Handy–Bessis bounds for the potential −4/r + r + 4r⁴ inside a hard wall at r = 4 (five dimensions, ℓ = 0)

A particle in five dimensions has H = p² + V(r) inside a hard wall at r = 4, with V = −4/r + r + 4r⁴ and ħ = 2m = 1. Its angular momentum is ℓ = 0. Bound the lowest level of this sector, E₀.

Bounds, including derived ones, are rounded outwards (lower ones down, upper ones up). Widths and widening factors come from the printed numbers.

The reduced radial function u obeys −u″ + Uu = Eu, with U = 2r⁻² − 4r⁻¹ + r + 4r⁴, and vanishes at the origin like r². The lowest state has no node, so μₜ = ∫rᵗ Gu dr, with G = r², are the moments of a positive measure. For a test function Gh, (H − E)Gh = GR with
  R = −h″ − 4r⁻¹h′ + (4r⁴ + r − 4r⁻¹ − E)h.
At E = E₀, ∫GRu dr = −σh(4), where σ = r² |u′| at r = 4. Taking h = rᵗ gives
  4μₜ₊₄ + μₜ₊₁ − Eμₜ − 4μₜ₋₁ − t(t + 3)μₜ₋₂ + σ·4ᵗ = 0
With μ₀ = 1, in terms of E, μ₁, μ₋₁, μ₂, μ₃ and μ₄,
  σ = E − μ₁ + 4μ₋₁ − 4μ₄
  μ₅ = 1 − E + μ₁ + 0.25Eμ₁ − 3μ₋₁ − 0.25μ₂ + 4μ₄
  μ₆ = 2.5 − 4E + 5μ₁ − 16μ₋₁ + 0.25Eμ₂ − 0.25μ₃ + 16μ₄
  μ₇ = −16E + 20.5μ₁ − 64μ₋₁ + μ₂ + 0.25Eμ₃ + 63.75μ₄

Their Hankel matrix must be positive, also when weighted by 4r⁻¹ − 1. For instance,
  μ₃μ₅ − μ₄² = μ₃ − Eμ₃ + μ₁μ₃ + 0.25Eμ₁μ₃ − 0.25μ₂μ₃ + 4μ₃μ₄ − 3μ₃μ₋₁ − μ₄² ≥ 0
Where that fails, some h has R > 0 and is not negative at a wall, which the integral above forbids at E₀. At E = 4,
  h = r² − 3r + 2.44
  h′ = 2r − 3
  h″ = 2
  R = 4r⁶ − 12r⁵ + 9.76r⁴ + r³ − 7r² + 10.44r − 7.76 + 2.24r⁻¹
R is positive for 0 < r < 4, with minimum 0.44 at r ≈ 0.641. As h > 0 too, the local energy E + R/h exceeds E, and E₀ > 4 (Barta).
At E = 6.55,
  h = r⁶ − 3r⁵ − 8r⁴ + 36r³ − 19r² − 51.4r + 51.055
  h′ = 6r⁵ − 15r⁴ − 32r³ + 108r² − 38r − 51.4
  h″ = 30r⁴ − 60r³ − 96r² + 216r − 38
  R = 4r¹⁰ − 12r⁹ − 32r⁸ + 145r⁷ − 85.55r⁶ − 197.95r⁵ + 250.62r⁴ − 102.8r³ + 153.05r² − 184.275r + 61.18975 + 1.38r⁻¹
R is positive for 0 < r < 4, with minimum 0.023 at r ≈ 1.35. Also h > 0, so E₀ > 6.55.
At E = 8.6,
  h = r⁴ − 3.8r³ + 2r² + 6.7r − 6.78
  h′ = 4r³ − 11.4r² + 4r + 6.7
  h″ = 12r² − 22.8r + 4
  R = 4r⁸ − 15.2r⁷ + 8r⁶ + 27.8r⁵ − 39.52r⁴ + 30.68r³ − 23.3r² − 4r + 11.508 + 0.32r⁻¹
R is positive for 0 < r < 4, with minimum 0.078 at r ≈ 1.10. Here h(4) = 64.82, and h changes sign at r ≈ 1.49. Kept only where h < 0, so that hR < 0, the test function is a trial state of energy below E, so E₀ < 8.6.
At E = 7.1,
  h = r⁶ − 14r⁵ + 71r⁴ − 154r³ + 115r² + 52r − 82.27
  h′ = 6r⁵ − 70r⁴ + 284r³ − 462r² + 230r + 52
  h″ = 30r⁴ − 280r³ + 852r² − 924r + 230
  R = 4r¹⁰ − 56r⁹ + 284r⁸ − 615r⁷ + 438.9r⁶ + 374.4r⁵ − 985.18r⁴ + 1484.4r³ − 2136.5r² + 1860.53r − 773.883 + 121.08r⁻¹
R is positive for 0 < r < 4, with minimum 0.10 at r ≈ 1.10. Here h(4) = 45.73, and h changes sign at r ≈ 1.64, so E₀ < 7.1.
The table has the best bounds found as more moments are used, each with an exactly checked h. Diagonalization guides the search for E. The interval's width is relative to the first excitation energy in this sector, E₁ − E₀ ≈ 14.3.

moments up to | matrix size | E₀ | width | seconds
r⁴ | 3 | none | — | 0.01
r⁶ | 4 | [4.8, 205.0] | 14 | 0.06
r⁸ | 5 | [5.7, 8.1] | 0.17 | 0.04
r¹⁰ | 6 | [6.61, 6.98] | 0.026 | 0.03
r¹² | 7 | [6.716, 6.790] | 0.0052 | 0.05
r¹⁴ | 8 | [6.749, 6.764] | 0.0010 | 0.05
r¹⁶ | 9 | [6.7549, 6.7574] | 1.7×10⁻⁴ | 0.07
r²⁰ | 11 | [6.756043, 6.756108] | 4.5×10⁻⁶ | 0.1
r²⁴ | 13 | [6.7560708, 6.7560725] | 1.2×10⁻⁷ | 0.2

With moments up to r¹⁰: without the matrix weighted by 4r⁻¹ − 1, only E₀ ≥ 6.60 is found. Leaving out the sign of σ widens the interval to [6.34, 7.01], by a factor of 1.8.

E₀ is concave in the coefficient of r⁴ in V, with slope ⟨r⁴⟩. The same method gives E₀ ≥ 6.392138 at 3.5 and E₀ ≥ 7.093714 at 4.5. The chords to E₀ ≤ 6.7560725 at 4 put ⟨r⁴⟩ in [0.675, 0.728], and diagonalization gives 0.700.

Let E* be the lowest level for ℓ = 1. With test functions r³ h, and now μₜ = ∫rᵗ r³ u dr and σ = r³ |u′| at r = 4,
  R = −h″ − 6r⁻¹h′ + (4r⁴ + r − 4r⁻¹ − E)h
  4μₜ₊₄ + μₜ₊₁ − Eμₜ − 4μₜ₋₁ − t(t + 5)μₜ₋₂ + σ·4ᵗ = 0
  σ = E − μ₁ + 4μ₋₁ − 4μ₄
  μ₅ = 1 − E + μ₁ + 0.25Eμ₁ − 2.5μ₋₁ − 0.25μ₂ + 4μ₄
  μ₆ = 3.5 − 4E + 5μ₁ − 16μ₋₁ + 0.25Eμ₂ − 0.25μ₃ + 16μ₄
At E = 13.3,
  h = r⁶ + 50r⁵ − 370r⁴ + 870r³ − 550r² − 591r + 680.2
  h′ = 6r⁵ + 250r⁴ − 1480r³ + 2610r² − 1100r − 591
  h″ = 30r⁴ + 1000r³ − 4440r² + 5220r − 1100
  R = 4r¹⁰ + 200r⁹ − 1480r⁸ + 3481r⁷ − 2163.3r⁶ − 3403r⁵ + 8245.8r⁴ − 13141r³ + 16564r² − 10139.5r + 1017.34 + 825.2r⁻¹
R is positive for 0 < r < 4, with minimum 2.2 at r ≈ 1.48. Also h > 0, so E* > 13.3.
At E = 14.1,
  h = r⁶ − 10r⁵ + 40r⁴ − 79r³ + 74.1r² − 20.29r − 7.807
  h′ = 6r⁵ − 50r⁴ + 160r³ − 237r² + 148.2r − 20.29
  h″ = 30r⁴ − 200r³ + 480r² − 474r + 148.2
  R = 4r¹⁰ − 40r⁹ + 160r⁸ − 315r⁷ + 272.3r⁶ + 95.84r⁵ − 700.228r⁴ + 1528r³ − 2189.1r² + 1877.882r − 846.1613 + 152.968r⁻¹
R is positive for 0 < r < 4, with minimum 0.0096 at r ≈ 1.29. Here h(4) = 136.633, and h changes sign at r ≈ 1.88, so E* < 14.1.
Moments up to r²⁴ put E* in [13.8067608, 13.8067648], and E* − E₀ in [7.0506883, 7.0506940].